Barta's bound for the XXZ model on a pentagonal prism

For 10 spins 1/2, H = Σ (−SᵢˣSⱼˣ − SᵢʸSⱼʸ + 0.5 SᵢᶻSⱼᶻ) over 15 bonds: 1–2, 1–5, 1–6, 2–3, 2–7, 3–4, 3–8, 4–5, 4–9, 5–10, 6–7, 6–10, 7–8, 8–9, 9–10. Bound the lowest energy E with total Sᶻ = 0, and the step from E to the lowest energy with Sᶻ = 1.

Bounds are rounded outwards (lower ones down, upper ones up) unless marked “about”. Errors and the step's range come from the printed bounds.

Every exchange element is −1/2, though the graph has odd loops, so E ≥ min Hψ/ψ for any ψ > 0 on the 252 configurations with 5 spins down. If a counts antiparallel bonds, ψ = 1 has Hψ/ψ = 1.875 − 0.75a. As a is at most 13 and averages 15×2×5×5/(10×9) = 25/3, −7.875 ≤ E ≤ −4.375.

Take ψ = tᵃ with t = 1.2. Exchanging an antiparallel bond's spins adds −½t^(the change in a) to the diagonal energy. The worst configuration at each a:
a | configurations | down spins of the worst | Hψ/ψ
13 | 10 | {2,4,5,6,8} | −1.375 − ½(2 + 4t⁻² + 7t⁻⁴) ≥ −5.452
11 | 20 | {1,2,4,6,8} | −0.875 − ½(2t² + 6t⁻² + 3t⁻⁴) ≥ −5.122
9 | 120 | {3…7} | −0.375 − ½(t⁴ + 8) ≥ −5.412
7 | 80 | {1,2,3,4,6} | 0.125 − ½(t⁴ + 4t² + 2) ≥ −4.792
5 | 22 | {1…5} | 0.625 − ½(5t⁴) ≥ −4.559
So E ≥ −5.452. Raising t worsens the row a = 9, and lowering it a = 13. Numerically, those values of a hold 46% and 26% of the true state's weight.

For comparison, a star of d bonds with Sᶻ = m has its lowest level at −Δ/4 − ½√((d+1)²/4 + (Δ² − 1)m²) if |m| ≤ (d − 1)/2, where Δ = 0.5 is the zz coupling. Its polarized states, at Δd/4, lie higher. H is half the sum of the stars of 3 bonds around every site, with the minima −0.125 − 4/4, so E ≥ ½(−10×1.125) = −5.625.

The eigenvector certifies −5.05403 ≤ E ≤ −5.05402. Barta's and Rayleigh's bounds, each optimized, with parameters counted after symmetry and errors relative to that upper end:
  tᵃ (1 parameter): −5.425 (7.3%) and −4.995 (1.2%)
  a factor per bond (2 parameters): −5.386 (6.6%) and −4.995 (1.2%)
  + pairs at distance 2 (4 parameters): −5.205 (3.0%) and −5.038 (0.32%)
  + all pairs (4 parameters): −5.205 (3.0%) and −5.038 (0.32%)
Rayleigh's best t is about 1.268, and at its unrounded value Barta's bound is about −5.8.

With 4 spins down, such functions give [−4.837, −4.6832]. So by them alone the step lies between −4.837 + 5.038 = 0.201 and −4.6832 + 5.205 = 0.5218. That sector's eigenvector certifies [−4.68991, −4.68990], and the two eigenvectors narrow the difference to [0.36411, 0.36413].